Weighted Anderson clusters for the spin-(½, ½, 1) Heisenberg strip of corner-sharing triangles with pendant spins

Each cell n ∈ ℤ has spins aₙ, bₙ and cₙ of lengths ½, ½ and 1 (ħ = 1), and

H = Σₙ [aₙ·bₙ + bₙ·aₙ₊₁ + 0.5 aₙ·aₙ₊₁ + bₙ·cₙ].

Bound the ground-state energy per cell, e, by sharing each coupling among its copies in a finite cluster, equally and then optimally.

Gaps come from the printed, rounded bounds.

If the translates of K add up to H, then e is at least K's lowest level. All bounds are verified and rounded outwards. On the consecutive sites a₁, b₁, c₁, a₂ (written a₁…a₂), equal shares give

K = a₁·b₁ + b₁·a₂ + (1/2) a₁·a₂ + b₁·c₁.

For total spin ½, with a₁ + b₁ and a₁ + b₁ + c₁ of lengths (1, 0), (0, 1) or (1, 1), the matrix is [[−3/4, −1/8, −3√2/8], [−1/8, −3/4, 3√2/8], [−3√2/8, 3√2/8, −5/8]]. The sectors of K begin at −1.375 for total spin ½ (3 multiplets), −1.375 for 3/2 (3) and 1.125 for 5/2 (1). So e ≥ −1.375.

On a₁…a₃, equal shares give

K = (1/2) (a₁·b₁ + a₂·b₂ + b₁·a₂ + b₂·a₃ + b₁·c₁ + b₂·c₂) + (1/4) (a₁·a₂ + a₂·a₃).

The sectors of K begin at −1.366 for total spin ½ (19 multiplets), −1.367 for 3/2 (24), −1.3684 for 5/2 (16), −0.222 for 7/2 (6) and 1.125 for 9/2 (1). So e ≥ −1.3684.

The lowest multiplet has ⟨a₁·b₁⟩ = −0.381 and ⟨a₂·b₂⟩ = −0.338; ⟨b₁·a₂⟩ = −0.338 and ⟨b₂·a₃⟩ = −0.381. To first order, moving part of a positive coupling to a copy with a higher mean raises the level. Optimizing and rounding gives

K = 0.46 a₁·b₁ + 0.54 a₂·b₂ + 0.54 b₁·a₂ + 0.46 b₂·a₃ + 0.25 a₁·a₂ + 0.25 a₂·a₃ + 0.5 b₁·c₁ + 0.5 b₂·c₂.

The sectors of K begin at −1.365 for total spin ½, −1.365 for 3/2, −1.3670 for 5/2, −0.249 for 7/2 and 1.125 for 9/2. So e ≥ −1.3670.

Matrix-product states of bond dimension χ give e ≤ −1.3554 (χ = 2), −1.3602 (χ = 4) and −1.3605 (χ = 8 to 48). For 10 of the 20 clusters tried, picked by their results, the table has the lower bound with equal shares, that level's total spin, and the bound with optimized shares. A gap is the distance to −1.3605 as a fraction of |e| ≈ 1.3605.

cluster | spins | states | equal shares | total spin | gap | optimized | gap | time
a₁…a₂ | 4 | 24 | −1.375 | degenerate | 1.1% | −1.375 | 1.1% | 0.01 s
c₁…a₃ | 5 | 72 | −1.375 | degenerate | 1.1% | −1.375 | 1.1% | 0.01 s
a₁…c₂ | 6 | 144 | −1.536 | 1 | 13% | −1.375 | 1.1% | 0.04 s
a₁…a₃ | 7 | 288 | −1.3684 | 5/2 | 0.58% | −1.3670 | 0.48% | 0.07 s
a₁…b₃ | 8 | 576 | −1.547 | 1 | 14% | −1.3670 | 0.48% | 0.2 s
b₁…c₃ | 8 | 864 | −1.561 | ½ | 15% | −1.37501 | 1.1% | 0.1 s
c₁…a₄ | 8 | 864 | −1.3684 | degenerate | 0.58% | −1.3670 | 0.48% | 0.1 s
a₁…c₃ | 9 | 1728 | −1.447 | 2 | 6.4% | −1.3669 | 0.47% | 0.4 s
a₁…a₄ | 10 | 3456 | −1.3659 | 7/2 | 0.40% | −1.3642 | 0.27% | 1 s
c₁…a₅ | 11 | 10368 | −1.3659 | degenerate | 0.40% | −1.3642 | 0.27% | 3 s

So −1.3642 ≤ e ≤ −1.3605. The lower bound comes from the row a₁…a₄, by a separate certificate that is not printed. The cluster b₁…c₃, which cuts a₁·b₁, a₁·a₂ on the left and b₃·a₄, a₃·a₄ on the right, leaves an optimized gap of 0.01451, which is 2.2 times the 0.0065 of a₁…b₃, which cuts b₀·a₁, a₀·a₁ on the left and b₃·a₄, a₃·a₄, b₃·c₃ on the right. On a₁…c₃ optimizing gains 0.0801. With the rest kept equal, reweighting aₙ·bₙ, bₙ·aₙ₊₁ and bₙ·cₙ alone recovers over 99.9% of the unrounded gain; aₙ·aₙ₊₁ alone, 8% (separate gains need not add up).

On a₁…a₄, the rounded shares below, listed from left to right, prove e ≥ −1.3645. This cluster's −1.3642 in the table above uses the shares before rounding. At the optimum, some state of the lowest level gives all copies of a term one mean. The means are uncertified.

term | copies' means at equal shares | new shares | common mean at the optimum | trial state
aₙ·bₙ | −0.38, −0.34, −0.34 | 0.25, 0.46, 0.29 | −0.344 | −0.342
bₙ·aₙ₊₁ | −0.34, −0.34, −0.38 | 0.29, 0.47, 0.24 | −0.343 | −0.342
aₙ·aₙ₊₁ | 0.23, 0.21, 0.23 | 0.13, 0.24, 0.13 | 0.201 | 0.206
bₙ·cₙ | −0.76, −0.78, −0.76 | 0.27, 0.46, 0.27 | −0.778 | −0.781

Periodic rings have the uncertified energies per cell −1.360532 for 3 cells (inside [−1.3642, −1.3605]) and −1.360598 for 4 (inside).

With coupling J on aₙ·bₙ, bₙ·aₙ₊₁ and bₙ·cₙ, the cluster a₁…a₃ has these rounded best shares. The upper bounds use χ ≤ 16.

J | equal-share bound | shares of aₙ·bₙ | bₙ·aₙ₊₁ | aₙ·aₙ₊₁ | bₙ·cₙ | e ≥ | e ≤
0.25 | −0.520 | 0.1, 0.15 | 0.15, 0.1 | 0.25, 0.25 | 0.125, 0.125 | −0.515 | −0.482
0.5 | −0.798 | 0.22, 0.28 | 0.28, 0.22 | 0.25, 0.25 | 0.25, 0.25 | −0.793 | −0.760
1.5 | −2.110 | 0.7, 0.8 | 0.8, 0.7 | 0.25, 0.25 | 0.75, 0.75 | −2.107 | −2.093
2 | −2.852 | 0.9, 1.1 | 1.1, 0.9 | 0.25, 0.25 | 1, 1 | −2.847 | −2.826